Branching on symmetry in a 2-RDM bound: 6 electrons in 6 orbitals of the molecule O=C(F)C1=CO1 with its O1–C2 bond stretched to 2.05 Å

The molecule C₃HFO₂ (SMILES O=C(F)C1=CO1, with its heavy atoms numbered from the left), with its O1–C2 bond stretched from 1.18 to 2.05 Å. Bond lengths in Å: C2–F 1.38; C2–C4 1.41; C4–C5 1.30. We keep 6 electrons in 6 localized RHF/6-31G* orbitals, and freeze the other 38. Filled in the mean field: 1 = σ(C2–F), 2 = σ(O1–C2), 3 = π(C2–C4–C5). Empty: 4 = π*(C4–C5), 5 = π*(C2–C4), 6 = σ*(C2–F).

H = Σ h_pq E_pq + ½ Σ (pq|rs)(E_pq E_rs − δ_qr E_ps), where E_pq = a_p†a_q + b_p†b_q, and a and b annihilate up and down electrons. Our bounds are for this finite model, defined by these rounded integrals, with h_pq = h_qp, (pq|rs) = (qp|rs) = (rs|pq) and all others zero. Repulsion integrals under 2 were replaced by their mean field. All energies are in millihartree.
h11 = −3378, h22 = −2486, h33 = −2050, h44 = −1362, h55 = −2277, h66 = −2259, h12 = −136, h16 = −72, h26 = −58, h34 = −229, h35 = −232, h45 = −44
(11|11) = 917, (11|22) = 386, (11|33) = 273, (11|44) = 194, (11|55) = 449, (11|66) = 707, (22|22) = 618, (22|33) = 277, (22|44) = 192, (22|55) = 484, (22|66) = 469, (33|33) = 458, (33|44) = 404, (33|55) = 358, (33|66) = 295, (44|44) = 522, (44|55) = 253, (44|66) = 205, (55|55) = 534, (55|66) = 498, (66|66) = 660
(12|12) = 11, (13|13) = 2, (15|15) = 13, (16|16) = 180, (23|23) = 8, (25|25) = 60, (26|26) = 42, (34|34) = 92, (35|35) = 71, (36|36) = 5, (45|45) = 14, (56|56) = 31
(11|12) = 20, (11|16) = −142, (11|26) = 55, (11|34) = 43, (11|35) = 70, (22|12) = 8, (22|16) = 84, (22|26) = −15, (22|34) = 47, (22|35) = 88, (22|45) = −4, (33|12) = −3, (33|16) = 33, (33|26) = −13, (33|34) = 51, (33|35) = −59, (33|45) = −35, (44|12) = −3, (44|16) = 15, (44|26) = −10, (44|34) = −63, (44|35) = −70, (44|45) = −7, (55|12) = 13, (55|16) = 71, (55|26) = 4, (55|34) = 64, (55|35) = 72, (55|45) = −14, (66|12) = 17, (66|16) = −21, (66|26) = 28, (66|34) = 50, (66|35) = 85, (66|45) = −4
(12|16) = 13, (12|26) = 18, (12|35) = 6, (13|15) = 4, (13|25) = 4, (13|36) = 3, (13|56) = 7, (15|23) = 4, (15|25) = 13, (15|36) = 6, (15|56) = 16, (16|26) = −7, (16|34) = 10, (16|35) = 21, (16|45) = −3, (23|25) = 21, (23|56) = 6, (25|36) = 5, (25|56) = 19, (26|34) = −5, (26|35) = 4, (34|35) = −7, (34|45) = −27, (35|45) = 17, (36|56) = 11

We want a narrow window on the energy E of the lowest singlet. Does symmetry help more than further positivity conditions? The variational 2-RDM (two-electron reduced density matrix) lower bound, or bootstrap, is a semidefinite program. Its unknowns are the one- and two-body moments (expectation values), and it minimizes ⟨H⟩ under conditions that the true state meets. The moments that it finds, the minimizer, need not be those of any state. They can be taken real, and averaged over spin rotations and the changes of orbitals' signs that leave H unchanged. We start with the sum rules ⟨N⟩ = 6, ⟨E_pq N⟩ = 6⟨E_pq⟩ and ⟨S²⟩ = 0, and with ⟨O†O⟩ ≥ 0 for every O that removes two electrons (the P condition), adds two (Q) or moves one (G). Our plan from the start is to branch on a symmetry. In the first step we compare that with some cheap conditions, and then we set a target for the gap. At each later step we try further conditions, going on to larger ones, up to a limit, if none gains much. We shortlist them by their results, and from that list keep the cheapest that meets the target, or else the cheapest that gains at least nine tenths as much as the best.

For orbital 1, say, α1 = a1†a1, β1 = b1†b1, α1′ = 1 − α1, n1 = E11, m1 = 2 − n1, S1 is its spin, and z1, s1 and d1 project on zero, single and double occupation. A configuration lists the number of electrons in each orbital. The upper bound comes from a trial state, here the lowest singlet eigenvector, at −10170.249. Its main configurations, with their weights rounded down, are 222000 96.4%, 220200 1.4%, 022002 0.58%, 202020 0.57%, 220020 0.41%, 221100 0.25%. Numbers are computed in floating point unless they are called proved. Proved bounds are rounded outwards. Unproved energies and gains can be off by 1 in their last digit, as we round them so that they add up. Working uses the printed numbers, an expectation value given without working uses the unrounded moments, and a 0 may be a small number rounded.

Step 1. P, Q and G give −10175.925, which leaves a gap of 5.676. We show a few of the moments, rounded, in units of 10⁻⁴. We mostly pick ones that differ a lot from the trial state's, or that a test below depends on.
moment | meaning | trial state | minimizer
m2m3 | holes in σ(O1–C2) times holes in π(C2–C4–C5) | 8 | 330
m2n4 | holes in σ(O1–C2) times electrons in π*(C4–C5) | 12 | 308
m3n4 | holes in π(C2–C4–C5) times electrons in π*(C4–C5) | 618 | 758
m3n5 | holes in π(C2–C4–C5) times electrons in π*(C2–C4) | 178 | 460
n4n5 | electrons in π*(C4–C5) times electrons in π*(C2–C4) | 9 | 317
E53 | an electron from π(C2–C4–C5) to π*(C2–C4) | 22 | 121
E61² | a pair from σ(C2–F) to σ*(C2–F) | −1548 | −1677
Against the trial state, the minimizer changes the terms of H that move no electrons by +8.57. Among the others, it saves most on moving a pair from σ(C2–F) to σ*(C2–F) (−2.33), then an electron from π(C2–C4–C5) to π*(C2–C4) (−2.32), then a pair from π(C2–C4–C5) to π*(C2–C4) (−2.03).
With K = n4 + n5 + n6 electrons excited, ⟨K(K − 1)⟩/⟨K⟩ would be 1 for double excitations alone. It is 1.00 in the trial state and 2.42 in the minimizer, whose excitations come in larger bunches.

To find the numbered tests, we scan thousands of simple inequalities at the minimizer, and pick a few that it breaks, favouring short ones with a large estimated gain. For contrast, we sometimes add one that it meets.

Erdahl's T1 condition is ⟨O†O + OO†⟩ ≥ 0 for any sum O of products of three annihilators. The three-body terms cancel.
(1) This tests the amplitude for moving a pair from π(C2–C4–C5) to π*(C2–C4) with the T1 operators u = a3b3a4, v = a3a4b5 and w = a4a5b5, writing (u,v) for ⟨u†v + vu†⟩.
(u,u) = ⟨α3β3α4 + α3′β3′α4′⟩ = ⟨½ n4 + z3 − ½ m3n4⟩ = ½(412) + 216 − ½(758) = 43
(v,v) = ⟨α3α4β5 + α3′α4′β5′⟩ = ⟨½ m3 − ¼ m3n4 − ¼ m3n5 + ¼ n4n5 + ⅓ S3·S4 − ⅓ S3·S5 − ⅓ S4·S5⟩ = ½(464) − ¼(758) − ¼(460) + ¼(317) + ⅓(−26) − ⅓(−3) − ⅓(−2) = −0.25, which is already impossible
(w,w) = ⟨α4α5β5 + α4′α5′β5′⟩ = ⟨1 − ½ n4 − n5 + d5 + ½ n4n5⟩ = 10000 − ½(412) − 326 + 158 + ½(317) = 9784.5
(u,v) = ⟨b5†b3α3′ − b5†b3α4⟩ = ⟨½ E53m3 − ⅓ E53n4 − ⅙ E43E54⟩ = ½(−18) − ⅓(70) − ⅙(−11) = −30.5
(u,w) = ⟨a5†b5†b3a3⟩ = ⟨½ E53²⟩ = ½(−1552) = −776
(v,w) = ⟨a5†a3 − a5†a3α4 − a5†a3β5⟩ = ⟨½ E53 − ½ E53n5 − ⅙ E53n4 + ⅙ E43E54⟩ = ½(121) − ½(−20) − ⅙(70) + ⅙(−11) = 57
For O = 14u + 11v + w, (O,O) = 196(43) + 121(−0.25) + 9784.5 + 308(−30.5) + 28(−776) + 22(57) ≈ −11686, which is impossible. The trial state gives 864.

T2 is like T1, but for products of a creator followed by two annihilators. T2′ extends T2 by letting each of its two squares add its own single annihilators, on any of the same orbitals, to O. Braces limit O to some orbitals. Three sets in braces give the orbitals for each of O's three factors. We can ask that a few orbitals have a positive reduced density matrix, with only the electron numbers and spins that the other orbitals can complete. Its higher moments are new unknowns, shared with any other condition on those orbitals.
A condition's cost is its number of Lagrange multipliers: one for an equation or inequality, and r(r + 1)/2 for each spin block with r rows, which makes 2034 for P, Q and G. Its least eigenvalue is that of its matrix at the current minimizer, in the moments' units, with a row for each distinct product of operators. Its gain is the rise in the bound when we add it and solve again. A density matrix has a row for each allowed state. Higher moments are chosen to make the least eigenvalue as large as possible, even where kept conditions share them.
To search for good orbitals for a type of condition, we estimate the gains of many choices, solve with up to three of the most promising, and list the best. Other candidates may just take the orbitals of a numbered test. In all we solve with 10 conditions, and list 5.
condition | cost | least eigenvalue | gain
(1) with any coefficients | 6 | −36 | 1.219
T1 on {3,4,5} | 37 | −44 | 1.809
T2′ on {3,5}†{4}{3,4,5} | 146 | −46 | 1.039
T1 on {3,5}{2,3,4}{2,4,5} | 181 | −69 | 2.251
density matrices of {1,2,6} and {3,4,5} | 210 | −5.7 | 4.045

Now consider symmetry. Every term of H changes the number of electrons in {1,2,6} by an even amount, so an eigenstate can be taken to have a definite parity there, which is that of the number of singly occupied orbitals.
{1,2,6} is even in the trial state, which requires four inequalities. The minimizer does worst on s1 − s2 + s6 ≥ 0, with ⟨s1 − s2 + s6⟩ = 19 − 62 + 4 = −39, which shows that it mixes in the other parity.

We can add the density matrix of such a set with both parities, or branch: solve once with only its even states and once with only its odd ones, and take the lower of the two bounds.
orbitals | both parities | even | odd | gain
{1,2,6} | −10173.872 | −10173.466 | −9954.757 | 2.459
As planned, we branch on {1,2,6}, which gains less than the best of the conditions above, even though we put a low cap on their cost. The density matrix with both parities already gives 2.053 of that gain. Adding all of T1 instead would gain 5.013 at a cost of 2695. The odd branch is already above the trial state, so only the even one needs more work, and its gap is 3.217. We set a target of 0.4. From now on, a density matrix keeps only the states that can occur in that branch.

Step 2.
moment | meaning | trial state | minimizer
m2m3 | holes in σ(O1–C2) times holes in π(C2–C4–C5) | 8 | 262
m3n5 | holes in π(C2–C4–C5) times electrons in π*(C2–C4) | 178 | 391
n4n5 | electrons in π*(C4–C5) times electrons in π*(C2–C4) | 9 | 263
E53 | an electron from π(C2–C4–C5) to π*(C2–C4) | 22 | 86
E53n4 | an electron from π(C2–C4–C5) to π*(C2–C4), times electrons in π*(C4–C5) | 9 | 68
⟨K(K − 1)⟩/⟨K⟩ is 2.04, against 1.00 in the trial state.

The negative eigenvalues of the whole T1 matrix, over spin orbitals, add up to −1143 in those units, with most weight on products of the orbitals 235 (9%), 345 (7%), 335 (6%) and 146 (6%). Those of T2 add up to −5690, led by 3†24 (5%), 5†34 (4%), 4†35 (4%) and 4†25 (4%).

(2) This tests the amplitude for moving a pair from π(C2–C4–C5) to π*(C2–C4) with the T2 operators u = b5†a3a4, v = b3†a3a4 and w = b3†a4a5.
(u,u) = ⟨α3α4β5′ + α3′α4′β5⟩ = ⟨½ n4 − ¼ m3n4 + ¼ m3n5 − ¼ n4n5 + ⅓ S3·S4 + ⅓ S3·S5 + ⅓ S4·S5⟩ = 34
(v,v) = ⟨α3β3′α4 + α3′β3α4′⟩ = ⟨½ m3 − z3 + ⅔ S3·S4⟩ = 0
(w,w) = ⟨β3′α4α5 + β3α4′α5′⟩ = ⟨1 − ½ m3 − ½ n4 − ½ n5 + ¼ m3n4 + ¼ m3n5 + ¼ n4n5 + ⅓ S3·S4 + ⅓ S3·S5 + ⅓ S4·S5⟩ = 9783
(u,v) = ⟨b5†b3α3′ − b5†b3α4⟩ = ⟨½ E53m3 − ⅓ E53n4 − ⅙ E43E54⟩ = −29
(u,w) = ⟨a5†b5†b3a3⟩ = ⟨½ E53²⟩ = −691
(v,w) = ⟨a5†a3 − a5†a3β3′ − a5†a3α4⟩ = ⟨½ E53 − ½ E53m3 − ⅙ E53n4 + ⅙ E43E54⟩ = 38
For O = 16u + 15v + w, (O,O) = 256(34) + 225(0) + 9783 + 480(−29) + 32(−691) + 30(38) = −16405, which is impossible. The trial state gives 518.

(3) This tests the amplitude for moving a pair from π(C2–C4–C5) to π*(C4–C5) with the T1 operators u = a3b3a5, v = a2b2a5 and w = a4b4a5.
(u,u) = ⟨α3β3α5 + α3′β3′α5′⟩ = ⟨½ n5 + z3 − ½ m3n5⟩ = ½(271) + 204 − ½(391) = 144
(v,v) = ⟨α2β2α5 + α2′β2′α5′⟩ = ⟨½ n5 + z2 − ½ m2n5⟩ = ½(271) + 113 − ½(418) = 39.5
(w,w) = ⟨α4β4α5 + α4′β4′α5′⟩ = ⟨1 − n4 − ½ n5 + d4 + ½ n4n5⟩ = 10000 − 381 − ½(271) + 163 + ½(263) = 9778
(u,v) = ⟨a3†b3†b2a2⟩ = ⟨½ E32²⟩ = ½(80) = 40
(u,w) = ⟨a4†b4†b3a3⟩ = ⟨½ E43²⟩ = ½(−2463) = −1231.5
(v,w) = ⟨a4†b4†b2a2⟩ = ⟨½ E42²⟩ = ½(363) = 181.5
For O = 8u − 6v + w, (O,O) = 64(144) + 36(39.5) + 9778 − 96(40) + 16(−1231.5) − 12(181.5) = −5306, which is impossible. The trial state gives 842.

Doublet or quartet limits O to that spin. A triangle inequality says that the probabilities of an occupation pattern on three spin orbitals and of its opposite have a nonnegative sum.
We solve with 17 conditions, and list 10.
condition | cost | least eigenvalue | gain
(3) alone | 1 | – | 0.522
(2) with any coefficients | 6 | −35 | 1.269
density matrix of {3,4} | 15 | −0.71 | 0.033
T2 on {3,4} | 39 | −2.8 | 0.033
T2 on {3,5}†{4}{3,5} | 46 | −40 | 1.331
T1 on {5}{2,3,4}{2,3,4} | 51 | −59 | 0.545
doublet T2 on {3,5}†{3,4}{4,5} | 105 | −34 | 0.777
quartet T2 on {1,3,5}†{2,4,5}{3,4,5} | 171 | −40 | 1.471
T1 on {3,5}{2,3,4}{2,4,5} | 181 | −64 | 1.529
all triangle inequalities | 440 | −2.0 | 0.013
We keep quartet T2 on {1,3,5}†{2,4,5}{3,4,5}, and the gap falls to 1.746.

Step 3.
moment | meaning | trial state | minimizer
d5 | π*(C2–C4) doubly occupied | 102 | 108
m1m3 | holes in σ(C2–F) times holes in π(C2–C4–C5) | 12 | 158
m3n6 | holes in π(C2–C4–C5) times electrons in σ*(C2–F) | 14 | 188
E31E65 | electrons from σ(C2–F) to π(C2–C4–C5) and from π*(C2–C4) to σ*(C2–F) | −46 | −102
E61E53 | electrons from σ(C2–F) to σ*(C2–F) and from π(C2–C4–C5) to π*(C2–C4) | −373 | −576
⟨K(K − 1)⟩/⟨K⟩ is 1.77, against 1.00 in the trial state.

The negative eigenvalues of T1 add up to −755, led by 345 (9%), 136 (8%), 126 (8%) and 245 (7%). Those of T2 add up to −3621, led by 3†24 (3%), 5†16 (3%), 3†25 (3%) and 2†34 (3%).

(4) Let T = S2 + S4 + S5, the spin of σ(O1–C2), π*(C4–C5) and π*(C2–C4), and X = s4 − s2 − s5. If just 4 is singly occupied, X = 1 and a spin is left over, so T² ≥ ¾. Otherwise X ≤ 0. So T² ≥ ¾X.
⟨T² − ¾X⟩ = ⟨(3/2) s2 + (3/2) s5 + 2 S2·S4 + 2 S2·S5 + 2 S4·S5⟩ = 2, so it holds. The trial state gives 15.1.

(5) This tests the amplitude for moving two electrons from σ(C2–F) and π*(C2–C4) to π(C2–C4–C5) and σ*(C2–F) with the T2 operators u = b5†a5b6, v = b3†b1a5 and w = a3†a1a5.
(u,u) = ⟨α5β5′β6 + α5′β5β6′⟩ = ⟨½ n5 − d5 − ⅔ S5·S6⟩ = ½(223) − 108 − ⅔(−1) ≈ 4.2
(v,v) = ⟨β1β3′α5 + β1′β3α5′⟩ = ⟨½ m1 − ¼ m1m3 − ¼ m1n5 + ¼ m3n5 − ⅓ S1·S3 − ⅓ S1·S5 + ⅓ S3·S5⟩ = ½(145) − ¼(158) − ¼(83) + ¼(250) − ⅓(−3) − ⅓(2) + ⅓(−1) ≈ 75
(w,w) = ⟨α1α3′α5 + α1′α3α5′⟩ = ⟨½ m1 − ¼ m1m3 − ¼ m1n5 + ¼ m3n5 − ⅓ S1·S3 + ⅓ S1·S5 − ⅓ S3·S5⟩ = ½(145) − ¼(158) − ¼(83) + ¼(250) − ⅓(−3) + ⅓(2) − ⅓(−1) ≈ 77
(u,v) = ⟨−b3†b6†b5b1⟩ = ⟨−⅙ E31E65 + ⅙ E61E35⟩ = −⅙(−102) + ⅙(86) ≈ 31
(u,w) = ⟨−a3†b6†b5a1⟩ = ⟨−⅓ E31E65 − ⅙ E61E35⟩ = −⅓(−102) − ⅙(86) ≈ 19.7
(v,w) = ⟨a1†b3†b1a3⟩ = ⟨−⅔ S1·S3⟩ = −⅔(−3) = 2
For O = 7u − 2v − w, (O,O) = 49(4.2) + 4(75) + 77 − 28(31) − 14(19.7) + 4(2) = −553, which is impossible. The trial state gives 268. Mixing in 553/821 ≈ 67% of the trial state would repair it, so alone it can close at most that much of the gap.

We solve with 25 conditions, and list 12.
condition | cost | least eigenvalue | gain
(5) alone | 1 | – | 0.149
quartet T2 on {5}†{5,6}{1,2,3,6} | 28 | −10 | 0.176
T2 on {1,2} | 39 | 1.1 | 0.000
T2 on {3,5}†{5}{1,6} | 46 | −17 | 0.184
quartet T1 on {1,2,3,5,6} | 55 | −10 | 0.091
density matrix of {2,4,5} | 104 | −1.6 | 0.122
density matrix of {1,5,6} | 104 | −1.4 | 0.173
T1 on {5}{1,2,3,4}{2,3,4,5} | 211 | −25 | 0.244
T1 on {2,3,4,5} | 220 | −25 | 0.175
density matrices of {1,5,6}, {2,3,4} and {3,4,5} | 264 | −3.4 | 0.335
T2 on {4,5}†{3,5}{1,2,6} | 378 | −16 | 0.326
quartet T2 on {1,5,6}†{1,3,5,6}{2,3,5,6} | 465 | −18 | 0.514
We keep quartet T2 on {1,5,6}†{1,3,5,6}{2,3,5,6}, and the gap falls to 1.232.

Step 4.
moment | meaning | trial state | minimizer
z2 | σ(O1–C2) empty | 69 | 81
m1m3 | holes in σ(C2–F) times holes in π(C2–C4–C5) | 12 | 231
m1n4 | holes in σ(C2–F) times electrons in π*(C4–C5) | 7 | 218
m3n6 | holes in π(C2–C4–C5) times electrons in σ*(C2–F) | 14 | 237
E61E53 | electrons from σ(C2–F) to σ*(C2–F) and from π(C2–C4–C5) to π*(C2–C4) | −373 | −488
Against the trial state, the minimizer changes the terms of H that move no electrons by +2.35. Among the others, it saves most on moving two electrons from σ(C2–F) and π(C2–C4–C5) to π*(C2–C4) and σ*(C2–F) (−0.54), then a pair from σ(O1–C2) to π*(C2–C4) (−0.51), then an electron from π*(C4–C5) to π*(C2–C4) (−0.44).
⟨K(K − 1)⟩/⟨K⟩ is 1.97, against 1.00 in the trial state.

The negative eigenvalues of T1 add up to −589, led by 144 (14%), 336 (13%), 235 (9%) and 146 (7%). Those of T2 add up to −3197, led by 3†14 (11%), 4†36 (9%), 3†24 (4%) and 4†34 (4%).

(6) This tests the amplitude for moving two electrons from σ(O1–C2) and π*(C4–C5) to π(C2–C4–C5) and σ*(C2–F) with the T2 operators u = b2†a2a3, v = b6†a3a6 and w = b6†a2a4.
(u,u) = ⟨α2β2′α3 + α2′β2α3′⟩ = ⟨½ m2 − z2 + ⅔ S2·S3⟩ = ½(168) − 81 + ⅔(−4) ≈ 0.3
(v,v) = ⟨α3α6β6′ + α3′α6′β6⟩ = ⟨½ n6 − d6 + ⅔ S3·S6⟩ = ½(161) − 73 + ⅔(0) = 7.5
(w,w) = ⟨α2α4β6′ + α2′α4′β6⟩ = ⟨½ n4 − ¼ m2n4 + ¼ m2n6 − ¼ n4n6 + ⅓ S2·S4 + ⅓ S2·S6 + ⅓ S4·S6⟩ = ½(344) − ¼(126) + ¼(68) − ¼(212) + ⅓(0) + ⅓(0) + ⅓(−2) ≈ 104
(u,v) = ⟨a2†b6†b2a6⟩ = ⟨−⅔ S2·S6⟩ = −⅔(0) = 0
(u,w) = ⟨−a3†b6†b2a4⟩ = ⟨−⅙ E32E64 − ⅓ E62E34⟩ = −⅙(39) − ⅓(−75) = 18.5
(v,w) = ⟨a3†a6†a4a2⟩ = ⟨⅙ E32E64 − ⅙ E62E34⟩ = ⅙(39) − ⅙(−75) = 19
For O = 5u + 2v − w, (O,O) = 25(0.3) + 4(7.5) + 104 + 20(0) − 10(18.5) − 4(19) = −119.5, which is impossible. The trial state gives 129. So alone it can close at most 119.5/248.5 ≈ 48% of the gap.

(7) This tests the amplitude for moving a pair from π(C2–C4–C5) to π*(C4–C5) with the T1 operators u = a1a4b4 and v = a1a3b3.
(u,u) = ⟨α1α4β4 + α1′α4′β4′⟩ = ⟨½ m1 + d4 − ½ m1n4⟩ = ½(140) + 151 − ½(218) = 112
(v,v) = ⟨α1α3β3 + α1′α3′β3′⟩ = ⟨1 − ½ m1 − m3 + z3 + ½ m1m3⟩ = 10000 − ½(140) − 428 + 192 + ½(231) = 9809.5
(u,v) = ⟨a4†b4†b3a3⟩ = ⟨½ E43²⟩ = ½(−2406) = −1203
For O = 8u + v, (O,O) = 64(112) + 9809.5 + 16(−1203) = −2270.5, which is impossible. The trial state gives 3984. So alone it can close at most 2270.5/6254.5 ≈ 36% of the gap.

We solve with 23 conditions, and list 12.
condition | cost | least eigenvalue | gain
(7) alone | 1 | – | 0.008
(6) alone | 1 | – | 0.029
(6) with any coefficients | 6 | −3.8 | 0.030
T1 on {1,3,4} | 37 | −36 | 0.010
quartet T1 on {2,3,4,5,6} | 55 | −6.7 | 0.013
density matrix of {3,4,5} | 56 | −4.6 | 0.305
T1 on {4,5}{2,3,4}{2,3,5} | 181 | −31 | 0.193
density matrix of {3,4,5,6} | 245 | −6.6 | 0.491
quartet T2 on {2,3,4,5,6}†{2,4,5}{3,4,5} | 465 | −28 | 0.288
T2′ on {3,4,5} | 606 | −22 | 0.168
T1 on {1,2,3,5,6} | 875 | −10 | 0.353
quartet T2 on {2,3,4,5,6} | 1275 | −35 | 0.507
We keep the density matrix of {3,4,5,6}, and the gap falls to 0.741.

Step 5. The unit is now 10⁻⁵.
moment | meaning | trial state | minimizer
z2 | σ(O1–C2) empty | 692 | 755
m1m2 | holes in σ(C2–F) times holes in σ(O1–C2) | 48 | 279
m3n5 | holes in π(C2–C4–C5) times electrons in π*(C2–C4) | 1784 | 1984
n5n6 | electrons in π*(C2–C4) times electrons in σ*(C2–F) | 85 | 317
E61E53 | electrons from σ(C2–F) to σ*(C2–F) and from π(C2–C4–C5) to π*(C2–C4) | −3733 | −5043
⟨K(K − 1)⟩/⟨K⟩ is 1.15, against 1.00 in the trial state.

The negative eigenvalues of T2 add up to −7939, led by 1†25 (5%), 3†16 (4%), 5†16 (4%) and 4†25 (4%).

(8) This tests the amplitude for moving an electron from σ(C2–F) to σ(O1–C2) with the T2 operators u = b2†a2a5 and v = b1†a2a5.
(u,u) = ⟨α2β2′α5 + α2′β2α5′⟩ = ⟨½ m2 − z2 + ⅔ S2·S5⟩ = ½(1541) − 755 + ⅔(−8) ≈ 10.2
(v,v) = ⟨β1′α2α5 + β1α2′α5′⟩ = ⟨½ m2 − ¼ m1m2 + ¼ m1n5 − ¼ m2n5 + ⅓ S1·S2 + ⅓ S1·S5 + ⅓ S2·S5⟩ = ½(1541) − ¼(279) + ¼(251) − ¼(2706) + ⅓(−17) + ⅓(13) + ⅓(−8) = 83
(u,v) = ⟨b2†b1α2′ − b2†b1α5⟩ = ⟨½ m2E21 − ⅓ E21n5 − ⅙ E51E25⟩ = ½(28) − ⅓(−110) − ⅙(4) = 50
For O = 2u − v, (O,O) = 4(10.2) + 83 − 4(50) ≈ −76, which is impossible. The trial state gives 60.

(9) This tests the amplitude for moving two electrons from π(C2–C4–C5) and π*(C2–C4) to σ(O1–C2) and σ*(C2–F) with the T1 operators u = a3a4a5 and v = a2a4a6.
(u,u) = ⟨α3α4α5 + α3′α4′α5′⟩ = ⟨½ m3 − ¼ m3n4 − ¼ m3n5 + ¼ n4n5 + ⅓ S3·S4 + ⅓ S3·S5 + ⅓ S4·S5⟩ = ½(4223) − ¼(6337) − ¼(1984) + ¼(310) + ⅓(−243) + ⅓(−17) + ⅓(−47) ≈ 6.4
(v,v) = ⟨α2α4α6 + α2′α4′α6′⟩ = ⟨½ m2 − ¼ m2n4 − ¼ m2n6 + ¼ n4n6 + ⅓ S2·S4 + ⅓ S2·S6 + ⅓ S4·S6⟩ = ½(1541) − ¼(307) − ¼(605) + ¼(226) + ⅓(9) + ⅓(−4) + ⅓(−10) ≈ 597
(u,v) = ⟨a2†a6†a5a3⟩ = ⟨⅙ E23E65 − ⅙ E63E25⟩ = ⅙(−275) − ⅙(230) ≈ −84
For O = 8u + v, (O,O) = 64(6.4) + 597 + 16(−84) ≈ −337, which is impossible. The trial state gives 268.

We solve with 18 conditions, and list 9.
condition | cost | least eigenvalue | gain
(9) with any coefficients | 3 | −5.4 | 0.011
T2 on {1,2}†{2}{5} | 13 | −15 | 0.024
density matrix of {1,2,5,6} | 245 | −3.4 | 0.236
T2 on {1,2,5} | 423 | −21 | 0.038
all triangle inequalities | 440 | −6.0 | 0.000
T2′ on {1,2,5} | 606 | −34 | 0.045
quartet T2 on {2,3,4,5,6} | 1275 | −97 | 0.133
quartet T2 on {1,2,3,5,6} | 1275 | −47 | 0.244
doublet T2 on {2,3,5}†{1,2,5}{3,4,6} | 1485 | −42 | 0.067
We keep the density matrix of {1,2,5,6}, and the gap falls to 0.505.

Step 6.
moment | meaning | trial state | minimizer
m1n4 | holes in σ(C2–F) times electrons in π*(C4–C5) | 66 | 251
m2n5 | holes in σ(O1–C2) times electrons in π*(C2–C4) | 2455 | 2710
n4n5 | electrons in π*(C4–C5) times electrons in π*(C2–C4) | 90 | 258
E54 | an electron from π*(C4–C5) to π*(C2–C4) | 468 | 563
E52² | a pair from σ(O1–C2) to π*(C2–C4) | −15335 | −15868

The negative eigenvalues of T1 add up to −1793, led by 235 (15%), 146 (14%), 345 (11%) and 234 (9%). Those of T2 add up to −6132, led by 3†16 (6%), 2†34 (4%), 4†25 (4%) and 3†23 (4%).

(10) This tests the amplitude for moving an electron from π*(C4–C5) to π*(C2–C4) with the T1 operators u = b2a3a4 and v = b2a3a5.
(u,u) = ⟨β2α3α4 + β2′α3′α4′⟩ = ⟨½ n4 + ¼ m2m3 − ¼ m2n4 − ¼ m3n4 − ⅓ S2·S3 − ⅓ S2·S4 + ⅓ S3·S4⟩ = ½(3372) + ¼(151) − ¼(239) − ¼(6321) − ⅓(−7) − ⅓(3) + ⅓(−238) = 5.75
(v,v) = ⟨β2α3α5 + β2′α3′α5′⟩ = ⟨½ n5 + ¼ m2m3 − ¼ m2n5 − ¼ m3n5 − ⅓ S2·S3 − ⅓ S2·S5 + ⅓ S3·S5⟩ = ½(2211) + ¼(151) − ¼(2710) − ¼(1880) − ⅓(−7) − ⅓(0) + ⅓(−9) ≈ −4.9, which is already impossible
(u,v) = ⟨a5†a4 − a5†a4β2′ − a5†a4α3′⟩ = ⟨½ E54 − ⅓ E54m2 − ⅙ E54m3 + ⅙ E52E24 − ⅙ E53E34⟩ = ½(563) − ⅓(341) − ⅙(648) + ⅙(198) − ⅙(344) = 35.5
For O = u − v, (O,O) = 5.75 + (−4.9) − 2(35.5) ≈ −70, which is impossible. The trial state gives 14.8. So alone it can close at most 70/84.8 ≈ 83% of the gap.

(11) W = 3 S1·S2 − 5 S2·S4 vanishes unless σ(O1–C2) has an unpaired electron. If only orbital 1 has one too, W ≥ −9/4, and if only 4 has, W ≥ −5/4. If both have, W is −½ in the quartet and −3 or 4 in the doublets. So W ≥ −3 s2.
⟨3 s2 + 3 S1·S2 − 5 S2·S4⟩ = 3(45) + 3(−23) − 5(3) = 51, so it holds. The trial state gives 88.

We solve with 16 conditions, and list 9.
condition | cost | least eigenvalue | gain
(10) alone | 1 | – | 0.010
T1 on {2}{3}{4,5} | 13 | −41 | 0.011
T2′ on {1,2} | 81 | 7.1 | 0.000
all triangle inequalities | 440 | −9.7 | 0.001
density matrix of {1,3,5,6} | 708 | −2.4 | 0.173
doublet T2 on {1,2,3,5}†{4,5}{1,2,6} | 1176 | −27 | 0.074
quartet T2 on {1,2,3,5,6} | 1275 | −50 | 0.123
quartet T2 on {2,3,4,5,6}†{1,3,4,6}{2,3,4,6} | 1275 | −83 | 0.116
T1 on {1,2,6}{2,3,5}{1,2,3,4,6} | 1446 | −66 | 0.158
We keep the density matrix of {1,3,5,6}, and the gap falls to 0.332.

That meets the target. Without branching, the same additions and the density matrix of {1,2,6} with both parities would leave 0.365. For comparison, the even branch would leave 0.604 with all of T1 at a cost of 2695, or 0.023 with all of T2′ at a cost of 30201.

For the conditions that we kept, the Lagrange multipliers write H as a constant plus terms with nonnegative expectation values (a sum-of-squares certificate, too long to print). Rounding them and the trial state, checking in exact arithmetic and rounding the result outwards proves that the odd branch is at least −9954.758, and that −10170.582 ≤ E ≤ −10170.248.
Evaluating the certificate in the trial state shows where the remaining gap is, rounded so as to add up: 0.034 in P, 0.007 in Q, 0.144 in G, 0.051 in quartet T2 on {1,5,6}†{1,3,5,6}{2,3,5,6}, 0.026 in the density matrix of {3,4,5,6}, 0.041 in the density matrix of {1,2,5,6} and 0.029 in the density matrix of {1,3,5,6}. The other conditions have under 0.001 each.